Two electrons on a sphere around a magnetic monopole, between two solvable couplings

Two electrons on a sphere that is pierced evenly by four flux quanta have H = ½(π₁² + π₂²) + V, with V = 10/r along the chord r, for unit radius. For a radius of 10 bohr the energy is E/100 hartree. The π are kinetic momenta, every Landau level is kept, and there is no Zeeman term. E is the lowest level with total angular momentum 0, whose states are spatially symmetric.

Bounds are rounded outwards (lower ones down, upper ones up), and λ's fraction of the way between the solvable couplings is rounded down. Relative errors come from the printed numbers.

Write the state as f(r) times the free state in the lowest Landau level. On f, H = 2 + K + V, and means ⟨…⟩ have the weight r⁹ on [0, 2]. Here Krᵏ = ¼k(k + 10) rᵏ − k(k + 8) rᵏ⁻². With V = λ/r and ε = E − 2, f = Σcₖrᵏ needs k(k + 8)cₖ = λcₖ₋₁ + [¼(k − 2)(k + 8) − ε]cₖ₋₂, with c₀ = 1.

To end at degree 1 the series needs ε = 11/4, and then c₁ = (1/9)λ and c₂ = −11/80 + (1/180)λ². The largest zero of c₂, λ² = 99/4, λ ≈ 4.97494, gives the nodeless ground state f ≈ 1 + 0.5528r.

To end at degree 2 the series needs ε = 6, and then c₁ = (1/9)λ, c₂ = −3/10 + (1/180)λ² and c₃ = −(119/5940)λ + (1/5940)λ³. The largest zero of c₃, λ² = 119, λ ≈ 10.9087, gives likewise f ≈ 1 + 1.212r + 0.3611r².

ε(λ) is concave, being a minimum of linear functions, and λ = 10 lies at least 0.84685 of the way from 4.97494 to 10.9087, so ε ≥ 11/4 + 0.84685 × 13/4 ≥ 5.5022. The two exact states, used as trial states, give the tangents 11/4 + 5.02506 × 0.55023 ≤ 5.51494 and 6 − 0.9087 × 0.54542 ≤ 5.50438, whose slopes are their means of 1/r.

At λ = 10 itself, take ε = 5.34, the best from a scan, and stop at degree 2, working with exact coefficients and rounding only for display:
f ≈ 1 + (10/9)r + 0.28856r²
(K + V − 5.34)f ≈ 0.007778r + 0.1904r².
Both are positive, so Barta gives ε ≥ 5.34.

⟨Krᵏ⟩ = 0 and ⟨r⟩ = 20/11 give ⟨r²⟩ = 10/3, ⟨r³⟩ = 80/13 and ⟨r⁴⟩ = 80/7. So Barta's unrounded f has ⟨f²⟩ ≈ 15.977, mean 5.34 + 0.1641005 and variance 0.000169. The series ends at degree 3 with one change of sign at λ ≈ 5.850, where the second level is therefore at least 39/4, and it rises with λ, so Temple subtracts 0.000169/(39/4 − 5.5041005).

Against the estimate ε ≈ 5.50407600 from 14 powers:
method | ε | relative error
chord | ≥ 5.5022 | 0.034%
series of degree 2 | ≥ 5.34 | 3.0%
Temple | ≥ 5.504060 | 0.00029%
better tangent | ≤ 5.50438 | 0.0055%
mean of Barta's f | ≤ 5.504101 | 0.00045%
Hence 7.504060 ≤ E ≤ 7.504101.